Choosing moments to bound the energy of a C₁₂H₈ dication with one square and two pentagons in the Hubbard model

The neutral parent is C₁₂H₈, with the SMILES C=C1C=CC2=C3C(=C21)C=CC3=C. Its 12 carbons, numbered in that order, have one π orbital each, and the 14 bonds are 1–2–…–8, 9–10–11–12, 2–8, 5–8, 6–11 and 7–9. The Hamiltonian is H = −t Σ hᵢⱼ + U Σ nᵢ↑nᵢ↓, where hᵢⱼ = Σσ (c†ᵢσ cⱼσ + h.c.) hops along a bond. Here t = 1 and U = 3, so energies are in units of t.

E₀ is the lowest energy of this finite lattice model with 10 π electrons. Which of 10 families of constraints raise a lower bound on it most?

Bounds are rounded outwards (lower ones down, upper ones up), and in the table of candidates, shares between 1.5% and 2% are rounded down. Unless stated otherwise, gaps and percentages come from the printed numbers.

The Hückel levels are −2.611, −1.902, −1.200, −1.176, −0.764, 0 (twice), 0.394, 1.176, 1.730, 1.902 and 2.452, so 10 free electrons close a shell below a gap of 0.764, at a total of −15.31. With the interaction, the best determinant found, which breaks spin symmetry with |n↑ − n↓| up to 0.67, gives E₀ ≤ −9.1701, and a Lanczos vector of spin 0 over 627,264 determinants gives E₀ ≤ −10.5494. Their difference, 1.3793, serves as the correlation energy.

A ground state makes the matrix ⟨A†B⟩ positive semidefinite for A, B in any list of operators, and has ⟨A†(Σnᵢ − 10)⟩ = 0, so the least ⟨H⟩ under these conditions is a lower bound. The first list has 1, cᵢσ, nᵢ, nᵢ↑nᵢ↓, cᵢ↑cᵢ↓, the spins Sᵢ and their adjoints. Averaging over spin rotations and the symmetry (1↔12, 2↔11, 3↔10, 4↔9, 5↔7, 6↔8) leaves 258 unknown moments, and the bound is −15.3012. No state has the optimal moments found. They make atom 2 empty, single and double with probabilities p₀ = 0.000, p₁ = 1.000 and p₂ = 0.000, for which Cauchy–Schwarz limits √(⟨h₁₂⟩² + ⟨h₂₃⟩² + ⟨h₂₈⟩²) to √(8p₁)(√p₀ + √p₂) = 0.00, yet they have √(1.446² + 0.910² + 0.938²) = 1.95.

At atom 2 the equations of motion are
  [c₂↑, H] = −c₁↑ − c₃↑ − c₈↑ + 3n₂↓c₂↑,
  [n₂↓c₂↑, H] = 3n₂↓c₂↑ − (n₂↓c₁↑ − S⁻₂c₁↓ + c†₁↓c₂↑c₂↓) − (n₂↓c₃↑ − S⁻₂c₃↓ + c†₃↓c₂↑c₂↓) − (n₂↓c₈↑ − S⁻₂c₈↓ + c†₈↓c₂↑c₂↓).
They suggest some of these 10 candidates, each taken together with adjoints, spin-rotated images and i ↔ j:
- Hubbard operators: nᵢ↓cᵢ↑ on the 12 atoms
- hops: Σσ c†ᵢσ cⱼσ on the 14 bonds
- triplet pairs: cᵢ↑cⱼ↑ on the 14 bonds
- spin-dressed electrons: Sᶻᵢcⱼ↑ + S⁻ᵢcⱼ↓ on the 14 bonds
- charge-dressed electrons: nᵢcⱼ↑ on the 14 bonds
- spin-3/2 operators: S⁺ᵢcⱼ↓ on the 14 bonds
- distant spin dressings: Sᶻᵢcₖ↑ + S⁻ᵢcₖ↓ on the 20 pairs i, k two bonds apart
- distant hops: c†ᵢσ cₖσ′ on the 20 pairs i, k two bonds apart
- three-site density matrices: ρ ⪰ 0 on the 22 connected triples
- stationarity conditions: ⟨[H, A†B]⟩ = 0, true of any eigenstate, for A and B of the form cᵢ↑ or nᵢ↓cᵢ↑

Each round tries every candidate left. The table gives the share of the remaining gap that it closes, and the best is kept. A row ends when its family is kept, and too large means over 3500 moments. Nothing tried in round 5 reaches 2%, so we stop there. Figures for sets whose bounds aren't printed use unrounded values.

candidate | round 1 | round 2 | round 3 | round 4 | round 5
Hubbard operators | 78%
hops | 21% | 0% | 1% | 0.5% | 1%
triplet pairs | 0% | 0% | 0% | 0% | 0%
spin-dressed electrons | 0% | 56%
charge-dressed electrons | 29% | 20% | 12% | 15%
spin-3/2 operators | 0% | 0% | 1% | 0.2% | 0%
distant spin dressings | 0% | 41% | 35%
distant hops | 0.1% | 0% | 1% | 0.1% | too large
three-site density matrices | 60% | 31% | 15% | 14% | too large
stationarity conditions | 0% | 1% | 1% | 1.9% | 1.5%

round | added | moments | largest block | seconds for the kept set | E₀ ≥ | gap/correlation energy
1 | Hubbard operators | 360 | 12 | 0.1 | −11.6024 | 76%
2 | spin-dressed electrons | 818 | 26 | 0.7 | −11.0175 | 34%
3 | distant spin dressings | 1977 | 46 | 6.1 | −10.8547 | 22%
4 | charge-dressed electrons | 3081 | 60 | 29 | −10.8101 | 19%

The spin-dressed electrons work together with the Hubbard operators: they raise the bound by under 0.001 in round 1, but by 0.5849 in round 2. Once the Hubbard operators are in, the gain from three-site density matrices falls from 2.868 to 0.323. Leaving one family out of the final set multiplies its gap by 6.8 (Hubbard operators), 2.1 (spin-dressed electrons), 1.57 (distant spin dressings) and 1.17 (charge-dressed electrons).

Here are some uncertified moments of the optima found, beside the symmetry-averaged trial state's. Spin correlations are left out where the energy needn't fix them yet.

moment | round 1 | round 2 | round 4 | trial state
⟨n₁⟩ | 0.878 | 0.822 | 0.819 | 0.800
⟨n₂⟩ | 0.833 | 0.864 | 0.867 | 0.887
⟨n₃⟩ | 0.823 | 0.857 | 0.858 | 0.871
⟨n₄⟩ | 0.827 | 0.881 | 0.887 | 0.912
⟨n₅⟩ | 0.807 | 0.807 | 0.805 | 0.793
⟨n₆⟩ | 0.832 | 0.769 | 0.764 | 0.738
⟨n₁↑n₁↓⟩ | 0.032 | 0.042 | 0.044 | 0.049
⟨n₂↑n₂↓⟩ | 0.088 | 0.106 | 0.111 | 0.121
⟨n₃↑n₃↓⟩ | 0.045 | 0.074 | 0.078 | 0.092
⟨n₄↑n₄↓⟩ | 0.053 | 0.087 | 0.095 | 0.114
⟨n₅↑n₅↓⟩ | 0.055 | 0.077 | 0.083 | 0.090
⟨n₆↑n₆↓⟩ | 0.049 | 0.062 | 0.067 | 0.072
⟨h₁₂⟩ | 1.253 | 1.258 | 1.257 | 1.323
⟨h₂₃⟩ | 0.874 | 0.873 | 0.840 | 0.777
⟨h₂₈⟩ | 0.823 | 0.840 | 0.845 | 0.827
⟨h₃₄⟩ | 1.175 | 1.203 | 1.229 | 1.307
⟨h₄₅⟩ | 0.958 | 0.988 | 0.985 | 0.968
⟨h₅₆⟩ | 0.929 | 0.973 | 0.994 | 1.003
⟨h₅₈⟩ | 0.759 | 0.717 | 0.687 | 0.685
⟨S₁·S₂⟩ | – | −0.311 | −0.300 | −0.335
⟨S₂·S₃⟩ | – | −0.157 | −0.117 | −0.099
⟨S₂·S₈⟩ | – | −0.107 | −0.095 | −0.086
⟨S₃·S₄⟩ | – | −0.307 | −0.302 | −0.332
⟨S₄·S₅⟩ | – | −0.189 | −0.169 | −0.151
⟨S₅·S₆⟩ | – | −0.178 | −0.174 | −0.165

With the multipliers checked in interval arithmetic, the families kept give −10.8101 ≤ E₀ ≤ −10.5494. For other values of U, here is the bracket with the first list and Hubbard operators, and the share of it that one more family closes.

U | 1 | 2 | 4 | 8 | 16
E₀ ≤ | −13.346 | −11.776 | −9.601 | −7.477 | −6.047
E₀ ≥ | −13.528 | −12.377 | −11.046 | −9.816 | −8.909
hops | 0% | 0% | 0% | 0% | 0%
triplet pairs | 0% | 0% | 0% | 0% | 0%
spin-dressed electrons | 50% | 54% | 56% | 58% | 59%
charge-dressed electrons | 23% | 20% | 20% | 24% | 34%
spin-3/2 operators | 0% | 0% | 0% | 0% | 0%
distant spin dressings | 45% | 44% | 39% | 35% | 30%
distant hops | 0% | 0% | 0% | 0% | 0%
three-site density matrices | 17% | 26% | 35% | 48% | 61%
stationarity conditions | 1% | 2% | 1% | 1% | 1%